Weighted cluster bounds for the ionic Hubbard model on the dimerized chain at n = 1

Spin-½ electrons move on an infinite one-dimensional lattice with sites A and B in each cell. Each cell's bonds, with the far end's cell offset in brackets, are of two types:
  α (strong): A–B, with t = 1
  β (weak): B–A(1), with t = 0.8
Each site has two bonds.

  H = −Σ_bonds t T_ij + Σ_sites [(U/2) q_i² + ε q_i],

with T_ij = Σ_σ (c†_iσ c_jσ + h.c.) and q_i = n_i − 1. Here U = 1; ε = −0.5 on A; ε = 0.5 on B. There is n = 1 electron per site, and e is the ground-state energy per site. How well do clusters of 2 to 8 sites, and stars, bound e from below?

Bounds are rounded outwards (lower ones down, upper ones up), and levels are rounded down unless marked “about”. Unless stated otherwise, gaps and percentages come from the printed numbers.

Single bonds. Sharing each site's terms equally among its bonds writes H as a sum of two-site operators h.
  α, 1 per cell (1 = A, 2 = B): h = −T_12 + 0.25(q_1² + q_2²) − 0.25 q_1 + 0.25 q_2. Its covalent and two ionic singlets form [[0, −√2, −√2], [−√2, 0, 0], [−√2, 0, 1]]. With N = 0 to 4 electrons the lowest levels are 0.5, 0.25 − 0.25√17 ≥ −0.7808, −1.8137, 0.25 − 0.25√17 ≥ −0.7808 and 0.5.
  β, 1 per cell (1 = B, 2 = A): h = −0.8 T_12 + 0.25(q_1² + q_2²) + 0.25 q_1 − 0.25 q_2. Its covalent and two ionic singlets form [[0, −0.8√2, −0.8√2], [−0.8√2, 1, 0], [−0.8√2, 0, 0]]. The levels are 0.5, 0.25 − 0.05√281 ≥ −0.5882, −1.4256, 0.25 − 0.05√281 ≥ −0.5882 and 0.5.
The minima add, so e ≥ [−1.8137 − 1.4256]/2 ≥ −1.6197.

Stars. Give each site its own terms and half of each of its bonds. Its neighbours then enter through a single orbital 2, with hopping ½√(Σt²).
  A: Σt² = 1² + 0.8², so h = −√0.41 T_12 + 0.5 q_1² − 0.5 q_1, with lowest levels 1, 0.5 − 0.1√66 ≥ −0.3125, −1.1195, −0.1√41 ≥ −0.6404 and 0 for N = 0 to 4.
  B: Σt² = 1² + 0.8², so h = −√0.41 T_12 + 0.5 q_1² + 0.5 q_1, with lowest levels 0, −0.1√41 ≥ −0.6404, −1.1195, 0.5 − 0.1√66 ≥ −0.3125 and 1 for N = 0 to 4.
So e ≥ [−1.1195 − 1.1195]/2 = −1.1195.

Upper bounds come from trial states. Uncorrelated sites, filled at random so as to minimize just the on-site terms, have energy 0. A Hartree–Fock state with no appreciable local spins and about equal densities on equivalent sites gives e ≤ −1.0080. Matrix-product states of bond dimension 16 and 40 give e ≤ −1.0215 and −1.0219. A gap is the distance from a lower bound to −1.0219, relative to the energy 1.0219 gained over the uncorrelated sites.

Anderson's clusters. Averaging a ground state over the lattice's symmetries keeps its energy and gives equivalent terms equal means. So if a cluster operator h has the same total coefficient, for each type of term, as one cell of H − μ Σ q_i, then 2e = ⟨h⟩, which is at least the lowest level λ of h over all sectors of particle number and Sᶻ. Each bound has its own best μ, and a cluster's means refer to a mixture of the lowest states of h with the right density. The table gives the lower bound on e when each total is shared equally, and when the shares are optimized. Sites are named by position, so B1 is site B of cell 1.
row | sites | bonds | largest sector | equal weights | optimized | gap | seconds
(a) | A0 B0 A1 | 1α 1β | 9 | −1.1299 | −1.1270 | 10% | <0.1
(b) | A0 B0 A1 B1 | 2α 1β | 36 | −1.1350 | −1.1150 | 9.1% | <0.1
(c) | A0 B0 A1 B1 A2 | 2α 2β | 100 | −1.0855 | −1.0538 | 3.1% | 0.2
(d) | A0 B0 A1 B1 A2 B2 | 3α 2β | 400 | −1.0888 | −1.0525 | 3.0% | 0.6
(e) | A0 B0 A1 B1 A2 B2 A3 | 3α 3β | 1225 | −1.0661 | −1.0352 | 1.3% | 2
(f) | A0 B0 A1 B1 A2 B2 A3 B3 | 4α 3β | 4900 | −1.0702 | −1.0348 | 1.3% | 25
With equal weights (b), (d) and (f) each lose to some smaller cluster. Optimized, (c) with 5 sites beats every equal-weight row.

Number the sites as listed, from 1. Row (a) has bonds α 12, β 23. Its optimized weights, at μ = −0.21, round to
  h = −T_12 − 0.8 T_23 + 0.45 q_1² + 0.05 q_3² + 0.5 q_2² − 0.23 q_1 − 0.06 q_3 + 0.71 q_2.
With 0, 1, 2, … electrons the lowest levels are about 0.58, −0.91, −2.09, −2.253, −2.255, −0.64, 1.42. The proved minimum gives e ≥ −2.2552/2 = −1.1276. A separate certificate, not shown, has less rounded coefficients, and its own minimum over all particle numbers gives −1.1270.

Row (c) has bonds α 12 34, β 23 45. Its optimized weights, at μ = −0.136, round to
  h = −0.294 T_12 − 0.706 T_34 − 0.517 T_23 − 0.283 T_45 + 0.054 q_1² + 0.464 q_3² − 0.018 q_5² + 0.228 q_2² + 0.272 q_4² + 0.006 q_1 − 0.397 q_3 + 0.027 q_5 + 0.291 q_2 + 0.345 q_4.
The levels are about 0.73, −0.67, −1.68, −1.92, −2.108, −2.107, −2.107, −1.67, −1.11, −0.01, 1.27. The proved minimum gives e ≥ −2.1078/2 = −1.0539. A separate certificate with less rounded coefficients gives −1.0538.

Row (d) has bonds α 12 34 56, β 23 45. Its optimized weights, at μ = 0.02, round to
  h = −0.14 T_12 − 0.71 T_34 − 0.15 T_56 − 0.4 T_23 − 0.4 T_45 + 0.02 q_1² + 0.33 q_3² + 0.15 q_5² + 0.14 q_2² + 0.34 q_4² + 0.02 q_6² − 0.36 q_3 − 0.16 q_5 + 0.14 q_2 + 0.35 q_4 − 0.01 q_6.
The levels are about 1.04, −0.23, −1.25, −1.66, −1.96, −2.04, −2.105, −2.05, −1.98, −1.69, −1.30, −0.30, 0.96. The proved minimum gives e ≥ −2.1051/2 ≥ −1.0526. A separate certificate with less rounded coefficients gives −1.0525.

Row (e) has bonds α 12 34 56, β 23 45 67. In its certificate, at μ = −0.082, h is the sum over rows of the coefficient times the average of the operators.
operators | equal share | mean at equal shares (uncertified) | optimized coefficient, rounded
T_ij on α bonds, total −1:
  T_12 | 1/3 | 1.69 | −0.111
  T_34 | 1/3 | 1.49 | −0.504
  T_56 | 1/3 | 1.31 | −0.385
T_ij on β bonds, total −0.8:
  T_23 | 1/3 | 0.83 | −0.261
  T_45 | 1/3 | 0.97 | −0.402
  T_67 | 1/3 | 1.30 | −0.137
q_i² on A, total 0.5:
  q_1² | 1/4 | 0.48 | 0.017
  q_3² | 1/4 | 0.48 | 0.244
  q_5² | 1/4 | 0.46 | 0.245
  q_7² | 1/4 | 0.42 | −0.006
q_i² on B, total 0.5:
  q_2² | 1/3 | 0.47 | 0.099
  q_4² | 1/3 | 0.49 | 0.255
  q_6² | 1/3 | 0.48 | 0.146
q_i on A, total −0.418:
  q_1 | 1/4 | 0.32 | 0.013
  q_3 | 1/4 | 0.27 | −0.222
  q_5 | 1/4 | 0.24 | −0.227
  q_7 | 1/4 | 0.28 | 0.018
q_i on B, total 0.582:
  q_2 | 1/3 | −0.27 | 0.115
  q_4 | 1/3 | −0.30 | 0.298
  q_6 | 1/3 | −0.27 | 0.169
The levels are about 0.84, −0.14, −1.02, −1.53, −1.94, −2.02, −2.071, −2.070, −2.070, −1.89, −1.65, −1.23, −0.73, 0.13, 1.16. The proved minimum gives e ≥ −2.0706/2 = −1.0353. A separate certificate with less rounded coefficients gives −1.0352. Equal weights let ⟨T_67⟩ exceed ⟨T_23⟩ by 0.47, and the optimum brings both to about 0.99.

Reweighting (e) gains 0.0309, or 70% of its gap at equal weights. By the unrounded bounds of separate runs, reweighting only T_ij gives 55% of that gain, only q_i gives 4% and only q_i² gives 3%. Reweighting all but T_ij gives 10%, all but q_i gives 61% and all but q_i² gives 69%.

The gap 0.0133 of (e) splits among the terms of H by the difference of their uncertified means:
term | coefficient per site | mean in the bound | in the best trial state | part of the gap
T_ij on α bonds | −0.5 | 1.4682 | 1.4976 | −0.0147
T_ij on β bonds | −0.4 | 0.9852 | 0.9005 | 0.0339
q_i² on A | 0.25 | 0.4843 | 0.4961 | 0.0030
q_i² on B | 0.25 | 0.4879 | 0.4961 | 0.0021
q_i on A | −0.25 | 0.3000 | 0.3220 | −0.0055
q_i on B | 0.25 | −0.3000 | −0.3220 | −0.0055

Result: −1.0348 ≤ e ≤ −1.0219, a gap of 1.3%. The lower bound comes from row (f), by a separate certificate that is not shown. The best mean-field energy found, −1.0080, is too high by 0.0139 to 0.0268.